Temple's bound for H₈⁷⁺ as a piece of the triangular lattice

Nuclei 1–8, each of charge 1, are fixed in the xy plane at (0,2), (1,1), (1,3), (2,0), (2,2), (2,4), (3,1) and (3,3), with x in units of 1 and y in units of √3. An electron in ℝ³, at distances r₁, …, r₈ from them, has H = −½Δ − 1/r₁ − … − 1/r₈ in atomic units. We enclose its ground energy E from a trial function's mean ⟨H⟩ and variance σ².

Bounds are rounded outwards (lower ones down, upper ones up), and gaps come from the printed numbers. Each basis's ⟨H⟩ and Eckart's numerator are rounded up, and ρ and Eckart's denominator down.

The point group C₂v makes the sites within {2,3}, {4,6} and {7,8} equivalent. The distances, which the sums use unrounded, are
site | to 1 | to 2 | to 3 | to 4 | to 5 | to 6 | to 7 | to 8 | others' charge/distance, summed | ⟨H⟩ in its 1s orbital
1 | 0 | 2 | 2 | 4 | 2 | 4 | 3.46 | 3.46 | 2.58 | −2.99
2 | 2 | 0 | 3.46 | 2 | 2 | 5.29 | 2 | 4 | 2.73 | −3.12
4 | 4 | 2 | 5.29 | 0 | 3.46 | 6.93 | 2 | 5.29 | 2.06 | −2.50
5 | 2 | 2 | 2 | 3.46 | 0 | 3.46 | 2 | 2 | 3.08 | −3.44
7 | 3.46 | 2 | 4 | 2 | 2 | 5.29 | 0 | 3.46 | 2.52 | −2.93

The ground state has no node, so the group leaves it unchanged, and all trial functions below are invariant too. If ρ is at most the next level of that symmetry, then ⟨(H−E)(H−ρ)⟩ ≥ 0, so E ≥ ⟨H⟩ − σ²/(ρ − ⟨H⟩) once ⟨H⟩ < ρ. Birman–Schwinger with N Sturmian shells on each of the 8 sites and a bounded tail certifies these floors under the first three such levels:
N | lowest | second | third | time
2 | −5.65 | −5.58 | −5.56 | 20 ms
4 | −3.86 | −3.37 | −3.29 | 30 ms
6 | −3.69 | −3.04 | −2.94 | 90 ms
8 | −3.66 | −2.99 | −2.86 | 0.2 s
12 | −3.650 | −2.969 | −2.832 | 3.0 s
So take ρ = −2.97.

As a first trial function u, add up
4e^(−1.2r₁²);
4e^(−1.2rᵢ²) for i = 2,3;
e^(−1.2rᵢ²) for i = 4,6;
4e^(−0.15r₅²) + 10e^(−1.2r₅²);
−e^(−0.15rᵢ²) + 3e^(−1.2rᵢ²) for i = 7,8.
With T = −½Δ and V = T − H, normalized u has ⟨T⟩ = 0.616, ⟨V⟩ = 4.158, ‖Tu‖² = 1.290, 2⟨Tu,Vu⟩ = 6.687 and ⟨V²⟩ = 18.685. So ⟨H⟩ is in [−3.543, −3.542] and σ² = ‖Hu‖² − ⟨H⟩² ≈ 1.290 − 6.687 + 18.685 − 12.549, from unrounded integrals, is at most 0.741, which gives E ≥ −3.543 − 0.741/0.572 ≥ −4.84.

Now give each site Gaussians with exponents 0.03×2.5ʲ, j = 0–31 for s, 1–10 for p, 1–6 for d and 2–4 for f, and keep their combinations of that symmetry; the interval integrals take 27 s. Temple uses the Ritz vector, and Lehmann's bound is Temple's maximized over the basis, which grows in j or in angular momentum, whichever gives the smaller σ². The split is the percentage of σ² within 0.1 of a site, from 0.1 to 1, and beyond 1 (uncertified).
basis | size | ⟨H⟩ | σ² ≤ | split | Temple | Lehmann | its gap/(−E)
s, j≤3 | 20 | −3.569 | 0.567 | 34/53/13 | −4.52 | −4.46 | 24%
s, j≤6 | 35 | −3.623 | 0.339 | 71/21/8 | −4.15 | −4.09 | 13%
s, j≤10 | 55 | −3.625 | 0.113 | 48/29/23 | −3.80 | −3.79 | 4.5%
sp, j≤10 | 135 | −3.6455 | 0.0605 | 85/11/4 | −3.736 | −3.730 | 2.3%
sp, j≤15 | 160 | −3.6455 | 0.0152 | 44/39/17 | −3.669 | −3.663 | 0.48%
spd, j≤15 | 238 | −3.64658 | 0.00599 | 95/3/2 | −3.6555 | −3.6550 | 0.23%
spd, j≤20 | 263 | −3.64658 | 0.000926 | 67/22/11 | −3.6480 | −3.6478 | 0.033%
spd, j≤25 | 288 | −3.646583 | 0.000451 | 32/45/23 | −3.64725 | −3.64698 | 0.011%
spdf, j≤25 | 336 | −3.646597 | 0.000150 | 54/30/16 | −3.64682 | −3.64676 | 0.0045%
spdf, j≤31 | 366 | −3.6465975 | 9.55×10⁻⁵ | 28/46/26 | −3.646739 | −3.646673 | 0.0021%
In the last row Temple's bound is 9.55×10⁻⁵/0.677 ≈ 0.00014 under ⟨H⟩, and beats the Sturmian floor −3.650.

Raising the top exponent from 27940 to 2.7×10⁶ divides σ² by 6.5 and lifts Temple's bound by 0.0075, while the unrounded ⟨H⟩ moves by 8×10⁻⁹. A missing cusp costs variance in proportion to (charge × ψ)² at the site. The best ψ has |ψ| = 0.23 at {1}, |ψ| = 0.25 at {2,3}, |ψ| = 0.041 at {4,6}, |ψ| = 0.54 at {5} and |ψ| = 0.16 at {7,8}, which, counting every site, predicts shares of 10%, 24%, <1%, 56% and 10% (rounded to total 100%); within 0.1 of the sites, the row spd, j≤15 has 10%, 24%, 1%, 55% and 10%.

Leaving out some of the 366 functions moves the two unrounded bounds as follows:
left out | ⟨H⟩ rises by | Lehmann falls by
j>10 | 6.8×10⁻⁶ | 0.075
exponents up to 0.075 | 3.6×10⁻⁷ | 2.1×10⁻⁶
p | 0.00063 | 0.0090
d | 0.00086 | 0.0066
f | 1.4×10⁻⁵ | 0.00022
those on {1} | 0.0045 | 0.0025
those on {2,3} | 0.012 | 0.030
those on {4,6} | 0.00032 | 0.0011
those on {5} | 0.028 | 0.079
those on {7,8} | 0.0047 | 0.0030

The second level's floor from N = 2, −5.58, is under E itself and can't serve as ρ. With ρ = −3.37 from N = 4, Temple's last gap would be 0.00035 in place of 0.00014. Ignoring symmetry, ρ couldn't exceed the first excited level, about −3.233 (uncertified), which would widen the gap at least 1.6-fold. Lehmann's method with two levels under ρ = −2.84 gives E ≥ −3.646661. Its floor for the second level of this symmetry, with the second Ritz value, puts that level in [−2.96329, −2.96302], which is [0.68330, 0.68365] above E. By Eckart's inequality, at most (⟨H⟩ − E)/(ρ − E) ≤ 6.4×10⁻⁵/0.676 ≤ 9.5×10⁻⁵ of the last Ritz vector's squared norm lies outside the true state. Altogether −3.646661 ≤ E ≤ −3.6465975.